Heisenberg triangular-lattice fragment of five spins with a uniform cavity mode

With Pauli matrices X, Y, Z, and no cut-off on the quanta, whose energy is the unit,
H = h + a†a + gV(a + a†), g = 0.3,
h = 0.25(X₁ + X₂ + X₃ + X₄ + X₅) + 0.25(X₁X₂ + Y₁Y₂ + Z₁Z₂ + X₂X₃ + Y₂Y₃ + Z₂Z₃ + X₂X₄ + Y₂Y₄ + Z₂Z₄ + X₂X₅ + Y₂Y₅ + Z₂Z₅ + X₃X₄ + Y₃Y₄ + Z₃Z₄ + X₄X₅ + Y₄Y₅ + Z₄Z₅),
V = Z₁ + Z₂ + Z₃ + Z₄ + Z₅.
Enclose the lowest energy E.

Bounds, which may include a small safety margin, are rounded outwards (lower ones down, upper ones up). Gaps come from the printed numbers.

h has the lowest level −2.250. With |A|² = A†A, dropping |a + gV|² leaves h − 0.09V² ≥ −2.340, where
V² = 5 + 2(Z₁Z₂ + Z₁Z₃ + Z₁Z₄ + Z₁Z₅ + Z₂Z₃ + Z₂Z₄ + Z₂Z₅ + Z₃Z₄ + Z₃Z₅ + Z₄Z₅).
The bound ignores the commutators
C = [h, V] = −0.5i(Y₁ + Y₂ + Y₃ + Y₄ + Y₅),
D = [V, C] = −X₁ − X₂ − X₃ − X₄ − X₅,
C†C = 1.25 + 0.5(Y₁Y₂ + Y₁Y₃ + Y₁Y₄ + Y₁Y₅ + Y₂Y₃ + Y₂Y₄ + Y₂Y₅ + Y₃Y₄ + Y₃Y₅ + Y₄Y₅).

Eigenstates have ⟨[H, Va]⟩ = ⟨(C − V)a − gV²⟩ = 0. Adding cg times this and its adjoint turns the square into |a + g(1 − c)V − gcC|², and leaves h − g²[(1 + c²)V² − c(1 − c)D + c²C†C]. Its lowest level, a lower bound on E for any c, is at least −2.334 at c = 0.1, −2.332 at 0.15, −2.331 at 0.2, −2.331 at 0.25 and −2.332 at 0.3 (near the best of eleven values tried, 10 ms in all). For c = 0.2 the operator is
h − 0.0936V² + 0.0144D − 0.0036C†C = −0.4725 + 0.2356(X₁ + X₂ + X₃ + X₄ + X₅) + 0.25(X₁X₂ + X₂X₃ + X₂X₄ + X₂X₅ + X₃X₄ + X₄X₅) + 0.2482(Y₁Y₂ + Y₂Y₃ + Y₂Y₄ + Y₂Y₅ + Y₃Y₄ + Y₄Y₅) + 0.0628(Z₁Z₂ + Z₂Z₃ + Z₂Z₄ + Z₂Z₅ + Z₃Z₄ + Z₄Z₅) − 0.0018(Y₁Y₃ + Y₁Y₄ + Y₁Y₅ + Y₃Y₅) − 0.1872(Z₁Z₃ + Z₁Z₄ + Z₁Z₅ + Z₃Z₅).

The adiabatic bound works with the coordinate q = (a + a†)/2 instead. The zero-point energy of an oscillator of frequency κ gives a†a ≥ (1 − κ²)q² − (1 − κ)/2, and what is left can be minimized at each q. The lowest level of h + 0.6qV is concave in q, so it lies above its chords, and its slope is at most 3 in size. At q = 0, ±0.25, …, ±1.75 it is at least −2.251, −2.292, −2.391, −2.545, −2.951, −3.372, −3.803, −4.239. With κ = 0.55 the worst piece is −1.267 − 1.684q + 0.6975q² − 0.225, at q ≈ 1.207, so E ≥ −2.509. A finer and wider grid gives −2.501 at κ = 0.5, and a coherent state at q = 0 gives E ≤ −2.249.

Ritz gives −2.3077 with 1 quantum and −2.31106 with 2. From below, E ≥ x if every 32×32 pivot Fₙ = h + n − x − (n + 1)g²VFₙ₊₁⁻¹V is positive, where a completed square shows Fₙ ≥ n/2 for large n. With that and Ritz at 20 quanta, E is in [−2.3112057, −2.3112056] (50 ms). Relative to the shift from h's level (≈ 0.0612) the gaps are 47% (square), 32% (commutator) and 310% (adiabatic).

uncertified means | h | V² | D | C†C
lowest level at c = 0 | −2.25 | 1.00 | 1.00 | 0.25
at c = 0.2 | −2.25 | 1.00 | 1.00 | 0.25
Ritz state, with ⟨a†a⟩ ≈ 0.044 | −2.23 | 1.00 | 0.92 | 0.25

As g varies, with the lower bounds on the left:
g | square | commutator (c) | adiabatic (κ) | E | coherent state
0.075 | −2.256 | −2.256 (0.2) | −2.266 (0.97) | [−2.254, −2.253] | −2.249
0.15 | −2.273 | −2.271 (0.2) | −2.301 (0.9) | [−2.266, −2.265] | −2.249
0.225 | −2.301 | −2.296 (0.2) | −2.376 (0.75) | [−2.285, −2.284] | −2.249
0.3 | −2.340 | −2.331 (0.2) | −2.501 (0.5) | [−2.312, −2.311] | −2.249
0.45 | −3.660 | −3.659 (0.01) | −4.128 (0.05) | [−3.644, −3.643] | −3.638
0.6 | −7.555 | −7.554 (0.01) | −8.041 (0.05) | [−7.545, −7.544] | −7.543